A strict-correlation bound on the ground state of three electrons hopping on 7 sites of a square lattice

A finite lattice model has three spin-½ electrons, at most two per site. The sites are A (0,0), B (1,0), C (2,0), D (1,1), E (0,2), F (1,2), G (2,2):

  A B C
    D
  E F G

The Coulomb pair energy 60/r is rounded to w = 60, 42, 30, 27, 21 at squared distances r² = 1, 2, 4, 5, 8. A pair on one site has w = 90. A neutralizing background, −(3/7)Σ_j w_ij, gives the rounded site energies v = A −129, B −152, C −129, D −162, E −129, F −152, G −129. With n_i counting the particles on site i, the Hamiltonian is Ĥ = T + Σ v_i n_i + W, where W is the total repulsion and T hops with amplitude −t = −3 along the bonds AB, BC, BD, DF, EF, FG. E₀ is its lowest eigenvalue.

Bounds are rounded outwards (lower ones down, upper ones up). Gaps come from the printed numbers.

The pair energies are
   A  B  C  D  E  F  G
A 90 60 30 42 30 27 21
B    90 60 60 27 30 27
C       90 42 21 27 30
D          90 42 60 42
E             90 60 30
F                90 60
G                   90

Upper bounds. Without hopping, a best configuration (list of occupied sites) is ACF, with repulsion 30 + 27 + 27 = 84 and site energy −410, so E₀ ≤ −326. A trial vector from diagonalizing 147 states of least |S_z| gives E₀ ≤ −329.38, with ⟨n⟩ = A 0.44, B 0.59, C 0.44, D 0.07, E 0.44, F 0.59, G 0.44 (rounding makes them total 3.01). Gaps are relative to the 3.38 that hopping gains.

Lower bounds. For any potential u, Ĥ = (T + Σ (v_i + u_i) n_i) + (W − Σ u_i n_i). The first part describes free fermions, and is at least the sum of its lowest filled levels, which are rounded down here. The second is classical, and is at least its minimum over the 77 configurations.
1. Take u = 0. The filled levels sum to −2·163.63 − 152.76 = −480.02. The classical minimum is 81, at ACE (tied with ACG, AEG and CEG). So E₀ ≥ −399.02 (gap 2060%).
2. Take u = −v, which leaves bare hopping. The filled levels sum to −2·6.00 − 4.25 = −16.25. The classical minimum is 84 − 410 = −326, at ACF (tied with BEG). So E₀ ≥ −342.25 (gap 381%).
3. Take the mean field of the trial occupations, Σ_{j≠i} w_ij ⟨n_j⟩ + 45⟨n_i⟩, rounded and shifted: u = (0, 15, 0, 38, 0, 15, 0). The filled levels sum to −2·139.81 − 138.84 = −418.46. The classical minimum is 105 − 38 = 67, at ADG (tied with CDE). So E₀ ≥ −351.46 (gap 653%).
4. Maximize over u, which is Kohn–Sham theory with the strictly correlated functional, and round: u = (0, 26, 0, 40, 0, 26, 0). The filled levels sum to −2·132.64 − 132.00 = −397.28. The classical minimum is 84 − 26 = 58, at ACF (tied with BDF and BEG). So E₀ ≥ −339.28 (gap 293%).

Before u is rounded, mixtures of the free ground states and of the classical minima share one density, A 0.44, B 0.56, C 0.44, D 0.13, E 0.44, F 0.56, G 0.44 (uncertified; rounding makes them total 3.01). The determinant of the filled levels is itself a trial state, with energy at most −310.8, which is worse than not hopping at all. The gap of 9.90 has two sources: the trial vector lies 6.85 above step 4's sum of levels and 3.05 above its classical minimum. Eight of the vector's likeliest configurations are
configuration | repulsion W | Σu | W − Σu above its minimum | probability
ACF | 30 + 27 + 27 = 84 | 26 | 0 | 0.347
BEG | 27 + 27 + 30 = 84 | 26 | 0 | 0.347
ABF | 60 + 27 + 30 = 117 | 52 | 7 | 0.043
BCF | 60 + 30 + 27 = 117 | 52 | 7 | 0.043
BEF | 27 + 30 + 60 = 117 | 52 | 7 | 0.043
BFG | 30 + 27 + 60 = 117 | 52 | 7 | 0.043
BDF | 60 + 30 + 60 = 150 | 92 | 0 | 0.019
BBF | 90 + 30 + 30 = 150 | 78 | 14 | 0.011

Changing the hopping, with u optimized anew and each gap relative to that hopping's gain:
t | E₀ ≥, with u = 0 | E₀ ≥, best u | E₀ ≤ | gap
1 | −395.5 | −330.137 | −326.351 | 1079%
3 | −399.1 | −339.28 | −329.38 | 293%
10 | −425.1 | −375.77 | −360.56 | 44%
30 | −525.2 | −483.63 | −465.57 | 13%
100 | −900.3 | −862.49 | −842.71 | 3.8%